Two-mode Rabi model with a Kerr term: can a converged truncation be trusted?

A doublet (σz = ±1, σ₊ = σ₋† = |↑⟩⟨↓|) couples to untruncated oscillators a and b. In units of a's quantum,
H = a†a + b†b + 10σz + 0.001a†²a² + 1.2(ab + a†b†)(σ₊ + σ₋).
Among the states that H connects to |0,2,↓⟩ (no quanta in a, two in b), the lowest level seems to settle when a few are kept. Is that plateau the sector's ground energy?

Bounds are rounded outwards (lower ones down, upper ones up). Gaps and percentages come from the printed numbers.

abσ₊ annihilates |0,2,↓⟩, and a†b†σ₊ and a†b†σ₋ alternately generate |0,2,↓⟩, |1,3,↑⟩, |2,4,↓⟩, |3,5,↑⟩, |4,6,↓⟩, …. In this chain d(n) = ⟨n|H|n⟩ and β(n) = ⟨n−1|H|n⟩², counting sites from 0.
|2j,2j+2,↓⟩: d(2j) = 2j + (2j+2) − 10 + 0.001(2j)(2j−1) = 0.004j² + 3.998j − 8, β(2j) = 1.44(2j+2)(2j).
|2j+1,2j+3,↑⟩: d(2j+1) = (2j+1) + (2j+3) + 10 + 0.001(2j+1)(2j) = 0.004j² + 4.002j + 14, β(2j+1) = 1.44(2j+3)(2j+1).
Thus d = −8, 14, −3.998, 18.006, 0.012, 22.02, 4.03, 26.042, … and β = 0, 4.32, 11.52, 21.6, 34.56, 50.4, 69.12, 90.72, ….

Cut after sites 1, 2, 3, 4, 6 and 8, the chain gives the upper bounds −8.19464, −8.22160, −8.22919, −8.23113, −8.23201 and −8.23214.

Further along, a flat wave of alternating sign has about this energy:
n | (d(n) + d(n+1))/2 | β(n+1) | β(n+2) | mean d minus both √β
2 | 7.004 | 21.6 | 34.56 | −3.52
4 | 11.016 | 50.4 | 69.12 | −4.40
10 | 23.1 | 205.92 | 241.92 | −6.80
20 | 43.4 | 695.52 | 760.32 | −10.5
40 | 84.6 | 2538.72 | 2661.12 | −17.4
100 | 213 | 14980.32 | 15275.52 | −33.0
200 | 443 | 58756.32 | 59339.52 | −43.0
400 | 963 | 232708.32 | 233867.52 | −3.00

For any weight q > 0, a link can lower the energy by at most qψ(n)² + (β/q)ψ(n−1)², by a completed square. So H ≥ diag R, with R(n) = d(n) − q(n) − β(n+1)/q(n+1) and q(0) = 0. The weights q(2j) = 1.2(2j+2) and q(2j+1) = 1.25(2j+3) give, for n ≥ 1,
R(2j) = 0.004j² + 3.998j − 8 − 1.2(2j+2) − 1.152(2j+1) = 0.004j² − 0.706j − 11.552,
R(2j+1) = 0.004j² + 4.002j + 14 − 1.25(2j+3) − 1.2(2j+2) = 0.004j² − 0.898j + 7.85.
So the lowest energy is E ≥ R(176) = −42.704.

Now keep up to 271 sites exact. Positive Schur pivots on those sites prove each lower bound. With S = d(0) − E ≈ 33.4:
last site kept | lower (pivots) | upper (chain cut there) | gap/S | time
33 | −42.8 (tail) | −11.0 | 0.95 | 7 ms
65 | −42.8 (tail) | −19.8 | 0.69 | 10 ms
108 | −42.8 (tail) | −29.6 | 0.40 | 10 ms
158 | −42.71 (tail) | −37.29 | 0.16 | 20 ms
212 | −42.55 (tail) | −40.96 | 0.048 | 20 ms
270 | −41.40741 | −41.40713 | 8.4e-6 | 30 ms
(tail): set by the least R further out.

So the plateau is misleading: E lies at least 33.17 below −8.23214. The last trial state peaks on site 198, |198,200,↓⟩, with ⟨a†a⟩ ≈ 200, ⟨b†b⟩ ≈ 202 and ⟨σz⟩ ≈ −0.021, where the chain cut after site 8 has ⟨a†a⟩ ≈ 0.0454, ⟨b†b⟩ ≈ 2.05 and ⟨σz⟩ ≈ −0.974 (uncertified). The first bound is short by 3.9% of S.